Rotational levels of ⁹Be²⁰⁹Bi up to J = 60

For the ⁴Σ⁻ state of ⁹Be²⁰⁹Bi, with electron spin ignored, let ρ = r/(2.54 Å) > 0 be the scaled bond length and z = 1 − 1/ρ. At rotational quantum number J, in cm⁻¹,

H_J = 0.3024(−d²/dρ² + J(J + 1)/ρ²) + V, V = 110000z² − 212000z³ − 468000z⁴ − 110000z⁵ + 5500000z⁶.

The constant B = 0.3024 belongs to the reduced mass 8.6396 u. V was fitted to CCSD(T)/def2-TZVPP energies from 2.16 to 3.11 Å (rms error 4 cm⁻¹ about its unrounded minimum) and made to keep a single well outside that range; the rounded numbers define H_J.

Bound the lowest eigenvalue E(J) for J ≤ 60, and the rotational constant B₀ = 0.3024⟨1/ρ²⟩ of the J = 0 state. All claims are about this model, not about experiment.

Bounds, including the coefficients of linear ones, the range of B₀'s percentage change and any figure marked "at least", are rounded outwards (lower ones down, upper ones up). Gaps and percentages come from the printed numbers.

By Sturm's theorem V ≥ 45670(z − 0.0012)² − 0.12 for all z < 1. The right side is Kratzer's potential, 45670/ρ² − 91230.39/ρ + 45560.34. Its 1/ρ² term joins the centrifugal one, leaving a Coulomb problem at any J. With g = 45670/0.3024 = 151025.132 and n = ½ + √(g + (J + ½)²),

E(J) ≥ 45670·0.9988²·(1 − g/n²) − 0.12.

At J = 0, n = 389.119843 and E ≥ 116.9; at J = 60, n = 393.800626 and E ≥ 1190.8. The curve 45000z², also under V and with its own g = 148809.524, gives a lower bound β on the next level when n is raised by 1.

Trial functions ρ^p exp(−bρ) have rational moments. For J = 0 take p = 594.5 and b = 592, so that (1189 − k)⟨zᵏ⁺¹⟩ = (5 − 2k)⟨zᵏ⟩ + k⟨zᵏ⁻¹⟩ and ⟨z⟩ = 0.00421, ⟨z²⟩ = 0.00085237, ⟨z³⟩ = 7.804×10⁻⁶, ⟨z⁴⟩ = 2.149×10⁻⁶, ⟨z⁵⟩ = 2.09×10⁻⁸ and ⟨z⁶⟩ = 8.99×10⁻⁹. The kinetic energy is 0.3024·592²/1188 = 89.209 and ⟨V⟩ = 93.761 − 1.654 − 1.006 − 0.002 + 0.049. The sum ε, rounded up below, is an upper bound, and with the variance σ² Temple's lower bound is ε − σ²/(β − ε).

J | Kratzer's bound | p | b | ε | σ² | β | Temple's bound
0 | 116.9 | 594.5 | 592 | 180.36 | 162 | 348 | 179.39
15 | 188.9 | 592.9 | 590 | 252.35 | 165 | 419.6 | 251.35
30 | 394.7 | 590 | 586 | 458.75 | 170 | 624.2 | 457.71
45 | 730.6 | 585.9 | 580 | 797.96 | 178 | 958.2 | 796.84
60 | 1190.8 | 576.6 | 568 | 1267.25 | 194 | 1415.7 | 1265.93

At J = 60 the gap between the bounds, relative to the rotational energy 1087, is 7.0% with Kratzer's curve (300 ms) and 0.12% with Temple's (70 ms, given β). Mixing in the powers ρ^(p−2) to ρ^(p+2) gives [1267.0422, 1267.0469], or 0.00043% (5 ms, given β, p and b), and with ρ^(p−4) to ρ^(p+4) the gap is 2.7×10⁻⁶% (6 ms). Those nine functions give 180.200134 ≤ E(0) ≤ 180.200148, 252.182976 ≤ E(15) ≤ 252.182990, 458.580527 ≤ E(30) ≤ 458.580543, 797.774440 ≤ E(45) ≤ 797.774462 and 1267.046321 ≤ E(60) ≤ 1267.046350.

H_J is linear in λ = J(J + 1), so E is a minimum of linear functions and concave in λ. It lies above the chord from λ = 0 to 3660, and below the line given by the J = 0 trial function, whose ⟨1/ρ²⟩ is 1184²/(1189·1188). For all 61 values of J at once,

180.2 + 0.296952λ ≤ E(J) ≤ 180.36 + 0.300115λ.

At J = 30 (λ = 930) this reads 456.36536 ≤ E ≤ 459.46695. The chord loses 2.2 there, against 64 for Kratzer's curve.

B₀ is the slope at λ = 0, so it lies between the slopes of the chords on either side. The operator is just as well defined for the unphysical λ = ±¼. Thirteen functions give E ≥ 180.125112587 at λ = −¼, E ≤ 180.200146377 at 0 and E ≥ 180.275179969 at ¼, so 0.30013436 ≤ B₀ ≤ 0.30013516. Zero-point motion thus changes the rotational constant of ⁹Be²⁰⁹Bi by −0.7493% to −0.7489%. Dunham's first-order estimate, with ω = 2√(0.3024·110000) and a₁ = −212000/110000 − 2, is B + 3B²(1 + a₁)/ω = 0.3001984, too high by at least 6.3×10⁻⁵.

Concavity also makes the rigid rotor E(0) + B₀λ an upper bound. Its certified excess, beside the usual centrifugal estimate (0.3024²/110000)λ², is:

J | excess | estimate
15 | [0.04939, 0.04962] | 0.04788
30 | [0.74454, 0.74532] | 0.7190
45 | [3.7037, 3.7055] | 3.562
60 | [11.6455, 11.6486] | 11.136

At J = 60 the estimate is too low by at least 0.50.

Gaps and ratios use the printed bounds unless stated. Intermediate decimals and uncertified values are each rounded from full precision.